Binary alloy on the AlB₂-type lattice, with V₁, V₂, V₃, V₄, ε_A and ε_B

The infinite AlB₂-type lattice consists of the integer points (x, y, z) with z even and x − y divisible by 3 (type A), or z odd and x − y not divisible by 3 (type B), with metric R² = 2x² + 2xy + 2y² + z². Each site has an occupation n = 0 or 1, and H = Σ V nᵢnⱼ, counting each pair once, with couplings labelled by symmetry class. A solute atom also costs ε_A on type A and ε_B on type B. A solute atom has n = 1, and a host atom n = 0.

class | R² | example | pairs per site
1 | 2 | (1,0,1) to (0,1,1), B–B | 1
2 | 3 | (0,0,0) to (1,0,1), A–B | 4
3 | 4 | (1,0,−1) to (1,0,1), B–B | 2/3
4 | 6 | (0,1,−1) to (1,0,1), B–B, Δz = ±2 | 2

Bound the least energy per site E₀ at each concentration θ from 0 to 1, for (V₁, V₂, V₃, V₄, ε_A, ε_B) = (10, 8, 1, −2, 0, 2), (4, 1, 1, 1, 0, 0), (20, 4, 7, 4, 19, 0), (20, 13, 3, 12, 2, 0) and (3, 1, 3, 3, 3, 0).

With spatial averages θ = ⟨n⟩ and P = ⟨nᵢnⱼ⟩, the energy per site is E = V₁P₁ + 4V₂P₂ + (2/3)V₃P₃ + 2V₄P₄ + (1/3)ε_A θ_A + (2/3)ε_B θ_B. An inequality that holds in every state of a small cluster can be averaged over all the cluster's symmetry images. That makes it a linear constraint on these moments in any configuration, periodic or not. Below, a, b, c, … are the values on a cluster's sites, in order, and brackets give the classes of their pairs. Coexisting domains of two structures attain the chord between their points (θ, E). Kanamori's method proves a chord to be E₀ by writing E minus the chord as a sum of nonnegative terms. Overall θ = (θ_A + 2θ_B)/3.

For (10, 8, 1, −2, 0, 2), E = (4/3)θ_B + 10P₁ + 32P₂ + (2/3)P₃ − 4P₄. A search of periodic cells suggests these structures, with moments (θ_A, θ_B, P₁, P₂, P₃, P₄):
I: the pure host; (0, 0, 0, 0, 0, 0); θ = 0, E = 0
II: solute atoms only where 4x − 4y + 3z ≡ 1, 11 mod 12 (6-site cell, space group P6₃/mmc); (0, 1/2, 0, 0, 0, 1/2); θ = 1/3, E = −4/3
III: host atoms on type A and solute atoms on type B; (0, 1, 1, 0, 1, 1); θ = 2/3, E = 8
IV: the pure solute; (1, 1, 1, 1, 1, 1); θ = 1, E = 40

On the pair a (0,1,−1), b (1,0,1) [types BB; in class 4], L₁ = ⟨b(1−a)⟩ = θ_B − P₄ ≥ 0.
Chord I–II is exact, as E + 4θ = 4L₁ + (4/3)θ_A + 10P₁ + 32P₂ + (2/3)P₃ ≥ 0.
On (1,0,−1), (1,0,1) [types BB; in class 3], L₂ = ⟨(1−a)(1−b)⟩ = 1 − 2θ_B + P₃ ≥ 0.
On the triangle a (0,0,0), b (1,0,1), c (0,1,1) [types ABB; bc in class 1; ab, ac in 2], the integer N = a+b+c has ⟨N⟩ = θ_A + 2θ_B and ⟨N²⟩ = θ_A + 2θ_B + 2P₁ + 4P₂, so (N−1)(N−2) ≥ 0 gives L₃ = 1 − θ_A − 2θ_B + P₁ + 2P₂ ≥ 0.
Chord II–III is exact, as E − (28θ − 32/3) = 4L₁ + (2/3)L₂ + 10L₃ + (2/3)θ_A + 12P₂ ≥ 0.
On (0,0,0), (1,0,1) [types AB; in class 2], L₄ = ⟨(1−a)(1−b)⟩ = 1 − θ_A − θ_B + P₂ ≥ 0.
On (1,0,1), (0,1,1) [types BB; in class 1], L₅ = ⟨(1−a)(1−b)⟩ = 1 − 2θ_B + P₁ ≥ 0.
Chord III–IV is exact, as E − (96θ − 56) = (2/3)L₂ + 32L₄ + 10L₅ + (28/3)(1 − θ_B) + 4(1 − P₄) ≥ 0.

The formation energies E − 40θ are −44/3 (II) and −56/3 (III). A linear program at fixed θ also bounds E₀, starting from the range that the one-site moments leave each term alone (Fréchet's inequalities). At the θ of II and III these already give E₀ ≥ −4/3 and 8, which they attain. The L add nothing there.

For (4, 1, 1, 1, 0, 0), E = 4P₁ + 4P₂ + (2/3)P₃ + 2P₄. The candidates are:
I: θ = 0, E = 0
V: solute atoms on type A and host atoms on type B; (1, 0, 0, 0, 0, 0); θ = 1/3, E = 0
VI: solute atoms only where 4x − 4y + 3z ≡ 0, 1, 6 mod 12 (6-site cell, space group P-6m2); (1, 1/4, 0, 1/4, 0, 0); θ = 1/2, E = 1
VII: host atoms only where x − y ≡ 1 mod 3 (3-site cell, space group P-6m2); (1, 1/2, 0, 1/2, 1/2, 0); θ = 2/3, E = 7/3
VIII: host atoms only where 4x − 4y + 3z ≡ 5 mod 12 (6-site cell, space group P-6m2); (1, 3/4, 1/2, 3/4, 1/2, 1/2); θ = 5/6, E = 19/3
IV: θ = 1, E = 32/3

Chord I–V is exact, as E = 4P₁ + 4P₂ + (2/3)P₃ + 2P₄ ≥ 0.
Chord V–VI is exact, as E − (6θ − 2) = 2L₃ + 2P₁ + (2/3)P₃ + 2P₄ ≥ 0.
On the rectangle a (1,0,−1), b (0,1,−1), c (1,0,1), d (0,1,1) [types BBBB; ab, cd in 1; ac, bd in 3; ad, bc in 4], N = a+b+c+d has ⟨N⟩ = 4θ_B and ⟨N²⟩ = 4θ_B + 4P₁ + 4P₃ + 4P₄, so (N−1)(N−2) ≥ 0 gives L₆ = 1 − 4θ_B + 2P₁ + 2P₃ + 2P₄ ≥ 0.
Chord VI–VII is exact, as E − (8θ − 3) = 2L₃ + (1/3)L₆ + (2/3)(1 − θ_A) + (4/3)P₁ + (4/3)P₄ ≥ 0.
On the sites of L₁, L₇ = ⟨(1−a)(1−b)⟩ = 1 − 2θ_B + P₄ ≥ 0.
On the sites of L₆, N = a+b+c+d has ⟨N⟩ = 4θ_B and ⟨N²⟩ = 4θ_B + 4P₁ + 4P₃ + 4P₄, so (N−2)(N−3) ≥ 0 gives L₈ = 3 − 8θ_B + 2P₁ + 2P₃ + 2P₄ ≥ 0.
Chord VII–VIII is exact, as E − (24θ − 41/3) = 4L₄ + (10/3)L₅ + (4/3)L₇ + (1/3)L₈ + 4(1 − θ_A) ≥ 0.
Chord VIII–IV is exact, as E − (26θ − 46/3) = (2/3)L₂ + 4L₄ + 4L₅ + 2L₇ + (14/3)(1 − θ_A) ≥ 0.
The formation energies E − (32/3)θ are −32/9 (V), −13/3 (VI), −43/9 (VII) and −23/9 (VIII).

For (20, 4, 7, 4, 19, 0), E = (19/3)θ_A + 20P₁ + 16P₂ + (14/3)P₃ + 8P₄. The candidates are:
I: θ = 0, E = 0
IX: solute atoms only where 4x − 4y + 3z ≡ 1 mod 12 (6-site cell, space group P-6m2); (0, 1/4, 0, 0, 0, 0); θ = 1/6, E = 0
X: solute atoms only where x − y ≡ 2 mod 3 (3-site cell, space group P-6m2); (0, 1/2, 0, 0, 1/2, 0); θ = 1/3, E = 7/3
VII: θ = 2/3, E = 50/3
VIII: θ = 5/6, E = 104/3
IV: θ = 1, E = 55

Chord I–IX is exact, as E = (19/3)θ_A + 20P₁ + 16P₂ + (14/3)P₃ + 8P₄ ≥ 0.
Chord IX–X is exact, as E − (14θ − 7/3) = (7/3)L₆ + (5/3)θ_A + (46/3)P₁ + 16P₂ + (10/3)P₄ ≥ 0.
Chord X–VII is exact, as E − (43θ − 12) = 8L₃ + (3/2)L₆ + (5/6)L₈ + (22/3)P₁ + (10/3)P₄ ≥ 0.
Chord VII–VIII is exact, as E − (108θ − 166/3) = 16L₄ + (46/3)L₅ + (10/3)L₇ + (7/3)L₈ + (41/3)(1 − θ_A) ≥ 0.
Chord VIII–IV is exact, as E − (122θ − 67) = (14/3)L₂ + 16L₄ + 20L₅ + 8L₇ + (55/3)(1 − θ_A) ≥ 0.
The formation energies E − 55θ are −55/6 (IX), −16 (X), −20 (VII) and −67/6 (VIII).

For (20, 13, 3, 12, 2, 0), E = (2/3)θ_A + 20P₁ + 52P₂ + 2P₃ + 24P₄. The candidates are:
I: θ = 0, E = 0
IX: θ = 1/6, E = 0
V: θ = 1/3, E = 2/3
VI: θ = 1/2, E = 41/3
VII: θ = 2/3, E = 83/3
VIII: θ = 5/6, E = 188/3
IV: θ = 1, E = 296/3

Chord I–IX is exact, as E = (2/3)θ_A + 20P₁ + 52P₂ + 2P₃ + 24P₄ ≥ 0.
On a (1,0,−1), b (0,1,−1), c (0,0,0), d (1,0,1), e (0,1,1) [types BBABB; ab, de in 1; ac, bc, cd, ce in 2; ad, be in 3; ae, bd in 4], N = a+b+c+d+e has ⟨N⟩ = θ_A + 4θ_B and ⟨N²⟩ = θ_A + 4θ_B + 4P₁ + 8P₂ + 4P₃ + 4P₄, so (N−1)(N−2) ≥ 0 gives L₉ = 1 − θ_A − 4θ_B + 2P₁ + 4P₂ + 2P₃ + 2P₄ ≥ 0.
Chord IX–V is exact, as E − (4θ − 2/3) = (2/3)L₉ + (56/3)P₁ + (148/3)P₂ + (2/3)P₃ + (68/3)P₄ ≥ 0.
On (0,1,−1), (0,0,0), (1,0,1) [types BAB; ab, bc in 2; ac in 4], (a+b+c−1)(a+b+c−2) ≥ 0 gives L₁₀ = 1 − θ_A − 2θ_B + 2P₂ + P₄ ≥ 0.
Chord V–VI is exact, as E − (78θ − 76/3) = (56/3)L₃ + (2/3)L₉ + 6L₁₀ + (2/3)P₃ + (50/3)P₄ ≥ 0.
Chord VI–VII is exact, as E − (84θ − 85/3) = 18L₃ + (8/3)L₄ + L₆ + (20/3)L₁₀ + (46/3)P₄ ≥ 0.
Chord VII–VIII is exact, as E − (210θ − 337/3) = 52L₄ + 18L₅ + 22L₇ + L₈ + (52/3)(1 − θ_A) ≥ 0.
Chord VIII–IV is exact, as E − (216θ − 352/3) = 2L₂ + 52L₄ + 20L₅ + 24L₇ + (58/3)(1 − θ_A) ≥ 0.
The formation energies E − (296/3)θ are −148/9 (IX), −290/9 (V), −107/3 (VI), −343/9 (VII) and −176/9 (VIII).

For (3, 1, 3, 3, 3, 0), E = θ_A + 3P₁ + 4P₂ + 2P₃ + 6P₄. The candidates are:
I: θ = 0, E = 0
IX: θ = 1/6, E = 0
VI: θ = 1/2, E = 2
VII: θ = 2/3, E = 4
VIII: θ = 5/6, E = 19/2
IV: θ = 1, E = 16

Chord I–IX is exact, as E = θ_A + 3P₁ + 4P₂ + 2P₃ + 6P₄ ≥ 0.
Chord IX–VI is exact, as E − (6θ − 1) = L₉ + P₁ + 4P₄ ≥ 0.
Chord VI–VII is exact, as E − (12θ − 4) = L₃ + 2L₄ + L₆ + 4P₄ ≥ 0.
Chord VII–VIII is exact, as E − (33θ − 18) = 4L₄ + L₅ + 4L₇ + L₈ + 6(1 − θ_A) ≥ 0.
Chord VIII–IV is exact, as E − (39θ − 23) = 2L₂ + 4L₄ + 3L₅ + 6L₇ + 8(1 − θ_A) ≥ 0.
The formation energies E − 16θ are −8/3 (IX), −6 (VI), −20/3 (VII) and −23/6 (VIII).

The searches whose results were kept took 0.7 s.